Closed-form bounds for a benzenoid C₃₄H₂₀ hydrocarbon of eight rings in the Hubbard model

The molecule is C₃₄H₂₀, with the SMILES c1ccc2cc3c(cc2c1)c1ccccc1c1c3ccc2c1ccc1ccc3ccccc3c12. Its 34 carbons, numbered in that order, have one π orbital each, and the 41 bonds are 1–2–…–10, 11–12–…–34, 1–10, 4–9, 6–18, 7–11, 11–16, 17–22, 21–34, 25–34 and 28–33. The Hamiltonian is H = −t Σ hᵢⱼ + U Σ nᵢ↑nᵢ↓, where hᵢⱼ = Σσ (c†ᵢσ cⱼσ + h.c.) hops along a bond. Here t = 1 and U = 2.4, so energies are in units of t.

We bracket E₀, the lowest energy of this finite lattice model with 34 π electrons, from the bond graph and its spectrum. Working figures are rounded, while bounds come from interval arithmetic.

Bounds are rounded outwards (lower ones down, upper ones up), and working figures to the nearest. Gaps and percentages come from the printed bounds.

The graph is bipartite, with the 17 atoms 1, 3, 5, 7, 9, 12, 14, 16, 18, 20, 22, 24, 26, 28, 30, 32 and 34 on one sublattice and 17 on the other, so by Lieb's theorem the ground state has spin 0. Its adjacency matrix A has no zero eigenvalues, and the eigenvalues are ±x, where y = x² solves y¹⁷ − 41y¹⁶ + 758y¹⁵ − … − 2809 = 0. So x = 2.6149, 2.4493, 2.2292, 2.0586, 1.8510, 1.7006, 1.4877, 1.4394, 1.3308, 1.2047, 1.1926, 1.1147, 0.9465, 0.7780, 0.6286, 0.6092 and 0.4450. Dropping the repulsion gives E₀ ≥ −2Σx ≥ −48.162.

Langer and Mattis's bound splits H − 20.4 by spin, into two copies of Tσ + 0.6Σsᵢ(nᵢσ − ½), where Tσ is one spin's hopping and sᵢ = 2nᵢ,−σ − 1 = ±1 is conserved. With s the diagonal matrix of those signs, each is at least −½tr√(A² + 0.36 − 0.6(As + sA)). Changing sign on one sublattice reverses only the last term, so by concavity it can be dropped:
E₀ ≥ 20.4 − tr√(A² + 0.36) ≈ 20.4 − 2(2.6829 + 2.5217 + 2.3085 + 2.1443 + 1.9458 + 1.8033 + 1.6041 + 1.5594 + 1.4598 + 1.3458 + 1.3350 + 1.2659 + 1.1207 + 0.9825 + 0.8690 + 0.8551 + 0.7470) = −32.7016, and the certified bound is E₀ ≥ −32.702.

Counting closed walks avoids the eigenvalues. From tr A² = 82, Jensen's inequality gives E₀ ≥ 20.4 − 34√(41/17 + 0.36) ≥ −36.206. The graph has 41 bonds, 62 two-bond paths, 96 three-bond paths, 14 three-armed stars and eight 6-cycles, so tr A⁴ = 2×41 + 4×62 = 330 and tr A⁶ = 2×41 + 12×62 + 6×96 + 12×14 + 12×8 = 1666. The Gauss rule with these moments of y = x² has nodes at the roots of 281y² − 1849y + 1732, 1.13119 and 5.44889, with weights 23.91600 and 10.08400. It can only overestimate √(y + 0.36), whose fourth derivative is negative, so E₀ ≥ −33.109, which recovers 88% of the 3.504 that Jensen lost.

For upper bounds, let the two spins fill the negative levels of −A with opposite staggered potentials ±Δ. At Δ = 0.3, with ω = √(x² + Δ²), each eigenvalue ±x contributes −x²/ω to the hopping energy and Δ/ω to the total staggered moment.

x | eigenvalues | ω | x²/ω | Δ/ω
2.6149 | 2 | 2.632 | 2.598 | 0.114
2.4493 | 2 | 2.468 | 2.431 | 0.122
2.2292 | 2 | 2.249 | 2.210 | 0.133
2.0586 | 2 | 2.080 | 2.037 | 0.144
1.8510 | 2 | 1.875 | 1.827 | 0.160
1.7006 | 2 | 1.727 | 1.675 | 0.174
1.4877 | 2 | 1.518 | 1.458 | 0.198
1.4394 | 2 | 1.470 | 1.409 | 0.204
1.3308 | 2 | 1.364 | 1.298 | 0.220
1.2047 | 2 | 1.241 | 1.169 | 0.242
1.1926 | 2 | 1.230 | 1.156 | 0.244
1.1147 | 2 | 1.154 | 1.077 | 0.260
0.9465 | 2 | 0.993 | 0.902 | 0.302
0.7780 | 2 | 0.834 | 0.726 | 0.360
0.6286 | 2 | 0.697 | 0.567 | 0.430
0.6092 | 2 | 0.679 | 0.547 | 0.442
0.4450 | 2 | 0.537 | 0.369 | 0.559

The hopping energy is −46.912, and the moment per atom is m = 0.2534. Each atom's double occupancy is (1 − mᵢ²)/4, and uneven moments only lower the total, so this spin-density wave's repulsion is at most 20.4(1 − m²) ≈ 19.090, and E₀ ≤ −27.821. A self-consistent unrestricted determinant reaches −27.854, with |n↑ − n↓| = 0.40 (5, 8), 0.36 (3, 10), 0.34 (20, 23, 24, 26, 27), 0.33 (19), 0.32 (1, 2, 29), 0.31 (32), 0.30 (12, 15), 0.29 (30, 31), 0.28 (13, 14, 17), 0.27 (34), 0.26 (6, 7), 0.25 (18), 0.24 (21, 22), 0.23 (4, 9, 11, 16, 25) and 0.22 (28, 33) on the atoms in brackets.

The free determinant Φ can also be mixed with Σ(nᵢ↑ − ½)(nᵢ↓ − ½)Φ. Φ's bond orders pᵢⱼ = (sign A)ᵢⱼ run from 0.426 on 7–11 to 0.762 on 26–27. Before rounding, they have Σp⁴ = 5.7016 over all pairs and Σp³ = 8.8736 over bonds. By Wick's theorem the new state has norm² v = (34 + 2×5.7016)/16 = 2.8377, and lies (48.1616 + 2×8.8736)/(4v) = 5.8065 above Φ. This two-state mixture has about −27.7616 + 2.90325 − √(2.90325² + 5.76v), and gives E₀ ≤ −29.835.

With the two-state mixture, −32.702 ≤ E₀ ≤ −29.835, a gap of 9.6% of that state's binding energy from separate atoms. The ground state is also a trial state at any other U′, with energy E₀ + (U′ − 2.4)D, where D = Σ⟨nᵢ↑nᵢ↓⟩. Langer and Mattis's bound is −44.151 at U′ = 0.5 and −22.069 at U′ = 5.5, so (−22.069 + 29.835)/3.1 ≤ D ≤ (−29.835 + 44.151)/1.9. The mean double occupancy D/34 therefore lies between 0.073 and 0.222.